Where Temple's bound loses for ¹A₁, ³A₁ and ³B₂ in He₂H₂⁴⁺ (triangle with a long tail, R = 1.5 bohr)

Two electrons move in the continuum around fixed nuclei: H(1), H(2) and He(1) form an equilateral triangle of side R, and He(2) is a distance 2R beyond He(1), on the line from the triangle's centre, where R = 1.5. In atomic units Ĥ = h₁ + h₂ + 1/r₁₂, with h = −∇²/2 − 1/r_H(1) − 1/r_H(2) − 2/r_He(1) − 2/r_He(2). Energies omit the nuclear repulsion, 1/1.5 + 2·2/1.5 + 4/3 + 2·2/4.364 ≈ 5.583. The point group is C2v, with H(1) at (0, 0.75, −1.87), H(2) at (0, −0.75, −1.87), He(1) at (0, 0, −0.57) and He(2) at (0, 0, 2.43). In each of the sectors ¹A₁ (totally symmetric), ³A₁ and ³B₂ (transforming like y), the levels are E₀ ≤ E₁ ≤ …, with each multiplet counted once. How is a trial function's residual spread over kinetic energy, and what does weighting it gain?

Bounds are rounded outwards (lower ones and ρ down, upper ones up), and gaps and percentages come from the printed numbers. Gaps, w and w·m are rounded up, and shares of ‖r‖² down.

Certified lower bounds on the levels of h include −4.052 (1a₁), −3.153 (2a₁), −2.646 (3a₁), −2.289 (1b₂), −1.928 (4a₁) and −1.671 (2b₂). Their sums bound the levels of Ĥ, as the repulsion is positive. Bazley's projection, 1/r₁₂ ≥ (Q r₁₂ Q)⁻¹ with Q spanned by the pairs of 41 orbitals, restores part of it:

sector | some low configurations without repulsion | Bazley's E₀ ≥ | Bazley's E₁ ≥
¹A₁ | (1a₁)² −8.104, 1a₁ 2a₁ −7.205, 1a₁ 3a₁ −6.698 | −7.083 | −6.871
³A₁ | 1a₁ 2a₁ −7.205, 1a₁ 3a₁ −6.698, 1a₁ 4a₁ −5.980 | −6.880 | −6.109
³B₂ | 1a₁ 1b₂ −6.341, 1a₁ 2b₂ −5.723, 2a₁ 1b₂ −5.442 | −5.780 | −5.340

For a normalized ψ of K symmetrized correlated Gaussians, λ = ⟨Ĥ⟩ is an upper bound and r = (Ĥ − λ)ψ is the residual. If λ < ρ ≤ E₁, then (Ĥ − E₀)(Ĥ − ρ) ≥ 0, which gives Temple's E₀ ≥ λ − ‖r‖²/(ρ − λ). Even with half its kinetic energy, h is certified to stay above −7. So with T the electrons' kinetic energy and any s > 0, Ĥ + c ≥ (T + s)/2 for c = 14 + s/2. Dividing the product by Ĥ + c discounts the residual's short wavelengths, and gives the weighted bound E₀ ≥ λ − μ(ρ + c)/(ρ − λ) for a certified μ ≥ 2⟨r|(T + s)⁻¹|r⟩. Both norms are rounded up far enough to cover the rounding of λ.

Both norms come from m(t) = ⟨r|exp(−tT)|r⟩, in which kinetic energies above about 1/t are damped: ‖r‖² = m(0), and μ must be at least 2∫exp(−st)m(t)dt over t > 0. That integrand is convex, so trapezoids overestimate it, and any μ ≥ Σ w·m will do. The weight w is exp(−st) times the lengths of the intervals beside t, with 2/s for the unbounded one. Each sector's first table has m for several bases, and that sum for the largest, all rounded up. Its second compares some smaller bases' gaps with their error, estimated by the height δ of their λ above the best one.

¹A₁ has ρ = −6.871, s = 2 and c = 15:

t | m, K = 16 | m, K = 64 | m, K = 256 | w | w·m
0 | 2.33 | 0.553 | 0.0911 | 5.00×10⁻⁶ | 4.56×10⁻⁷
5×10⁻⁶ | not computed | not computed | 0.00970 | 2.00×10⁻⁵ | 1.94×10⁻⁷
2×10⁻⁵ | not computed | not computed | 0.00397 | 9.50×10⁻⁵ | 3.78×10⁻⁷
0.0001 | not computed | 0.0974 | 0.00126 | 0.000480 | 6.05×10⁻⁷
0.0005 | 0.702 | 0.0339 | 0.000394 | 0.00190 | 7.49×10⁻⁷
0.002 | 0.365 | 0.0118 | 0.000140 | 0.00947 | 1.33×10⁻⁶
0.01 | 0.125 | 0.00317 | 3.95×10⁻⁵ | 0.0471 | 1.87×10⁻⁶
0.05 | 0.0236 | 0.000739 | 8.32×10⁻⁶ | 0.172 | 1.44×10⁻⁶
0.2 | 0.00457 | 0.000132 | 1.25×10⁻⁶ | 0.637 | 7.97×10⁻⁷
1 | 0.000312 | 9.47×10⁻⁶ | 8.43×10⁻⁸ | 0.244 | 2.06×10⁻⁸

The sum is at most 7.84×10⁻⁶. With μ = 7.84×10⁻⁶ and λ = −7.006418 the gap is 7.84×10⁻⁶·8.129/0.135418 ≤ 0.000471, against Temple's 0.0911/0.135418 ≤ 0.673. So E₀ ∈ [−7.006889, −7.006418].

K | λ | δ | ‖r‖² | μ | Temple gap/δ | weighted gap/δ
4 | −6.942 | 0.0644 | 5.15 | 0.108 | 1126 | 192
8 | −6.979 | 0.0274 | 3.40 | 0.0371 | 1149 | 102

³A₁ has ρ = −6.109, s = 2 and c = 15:

t | m, K = 16 | m, K = 64 | m, K = 256 | w | w·m
0 | 2.79 | 0.470 | 0.0869 | 1.00×10⁻⁶ | 8.69×10⁻⁸
1×10⁻⁶ | not computed | not computed | 0.00920 | 5.00×10⁻⁶ | 4.60×10⁻⁸
5×10⁻⁶ | not computed | not computed | 0.00290 | 1.90×10⁻⁵ | 5.51×10⁻⁸
2×10⁻⁵ | not computed | 0.0769 | 0.00101 | 9.50×10⁻⁵ | 9.60×10⁻⁸
0.0001 | not computed | 0.0286 | 0.000305 | 0.000480 | 1.47×10⁻⁷
0.0005 | 0.566 | 0.00930 | 0.000103 | 0.00190 | 1.96×10⁻⁷
0.002 | 0.174 | 0.00326 | 4.00×10⁻⁵ | 0.00947 | 3.79×10⁻⁷
0.01 | 0.0465 | 0.000934 | 1.18×10⁻⁵ | 0.0471 | 5.56×10⁻⁷
0.05 | 0.0105 | 0.000235 | 2.42×10⁻⁶ | 0.172 | 4.17×10⁻⁷
0.2 | 0.00260 | 3.86×10⁻⁵ | 3.77×10⁻⁷ | 0.637 | 2.41×10⁻⁷
1 | 0.000284 | 2.53×10⁻⁶ | 2.35×10⁻⁸ | 0.244 | 5.74×10⁻⁹

The sum is at most 2.23×10⁻⁶. With μ = 2.23×10⁻⁶ and λ = −6.8582054 the gap is 2.23×10⁻⁶·8.891/0.7492054 ≤ 0.0000265, against Temple's 0.0869/0.7492054 ≤ 0.116. So E₀ ∈ [−6.8582319, −6.8582054].

K | λ | δ | ‖r‖² | μ | Temple gap/δ | weighted gap/δ
1 | −6.240 | 0.618 | 8.79 | 0.900 | 109 | 99
2 | −6.487 | 0.371 | 8.73 | 0.557 | 62 | 35
4 | −6.754 | 0.104 | 7.60 | 0.191 | 113 | 25
8 | −6.833 | 0.0252 | 5.72 | 0.0551 | 314 | 27

³B₂ has ρ = −5.34, s = 5 and c = 16.5:

t | m, K = 16 | m, K = 64 | m, K = 256 | w | w·m
0 | 1.51 | 0.432 | 0.0980 | 2.00×10⁻⁵ | 1.96×10⁻⁶
2×10⁻⁵ | not computed | not computed | 0.00419 | 0.000100 | 4.19×10⁻⁷
0.0001 | not computed | 0.0602 | 0.00151 | 0.000480 | 7.25×10⁻⁷
0.0005 | 0.399 | 0.0239 | 0.000534 | 0.00190 | 1.02×10⁻⁶
0.002 | 0.172 | 0.00968 | 0.000226 | 0.00941 | 2.13×10⁻⁶
0.01 | 0.0679 | 0.00280 | 8.12×10⁻⁵ | 0.0457 | 3.72×10⁻⁶
0.05 | 0.0220 | 0.000725 | 2.00×10⁻⁵ | 0.148 | 2.96×10⁻⁶
0.2 | 0.00460 | 0.000129 | 2.89×10⁻⁶ | 0.203 | 5.87×10⁻⁷

The sum is at most 1.36×10⁻⁵. With μ = 1.36×10⁻⁵ and λ = −5.746590 the gap is 1.36×10⁻⁵·11.16/0.406590 ≤ 0.000374, against Temple's 0.0980/0.406590 ≤ 0.242. So E₀ ∈ [−5.746964, −5.746590].

K | λ | δ | ‖r‖² | μ | Temple gap/δ | weighted gap/δ
1 | −5.367 | 0.380 | 4.33 | 0.382 | 422 | 416
2 | −5.587 | 0.160 | 4.60 | 0.166 | 116 | 47
4 | −5.688 | 0.0586 | 3.33 | 0.0700 | 163 | 38
8 | −5.721 | 0.0256 | 2.04 | 0.0287 | 209 | 33
32 | −5.7451 | 0.00149 | 0.805 | 0.00273 | 1334 | 50

At most 2.72 m(t) of ‖r‖² can lie at kinetic energies T < 1/t, so the rest lies higher. That share is shown for the largest basis, using a lower bound on its ‖r‖². The table also gives the factors by which the error and the two norms fall as K grows, and the enclosure's width relative to the ionization energy (the ion's ground energy, from a separate trial function, less this level's upper bound: −4.042 + 7.006 = 2.964 for ¹A₁, −4.042 + 6.858 = 2.816 for ³A₁, −4.042 + 5.746 = 1.704 for ³B₂).

sector | share of ‖r‖² | K | δ falls by | μ by | ‖r‖² by | width | seconds for the largest basis
¹A₁ | 1 − 2.72·0.00970/0.0910 ≥ 71% at T > 200000 | 4 → 8 | 2.4 | 2.9 | 1.5 | 0.016% | 45
³A₁ | 1 − 2.72·0.00920/0.0867 ≥ 71% at T > 1000000 | 2 → 8 | 15 | 10 | 1.5 | 0.00094% | 46
³B₂ | 1 − 2.72·0.00419/0.0979 ≥ 88% at T > 50000 | 4 → 32 | 39 | 26 | 4.1 | 0.022% | 43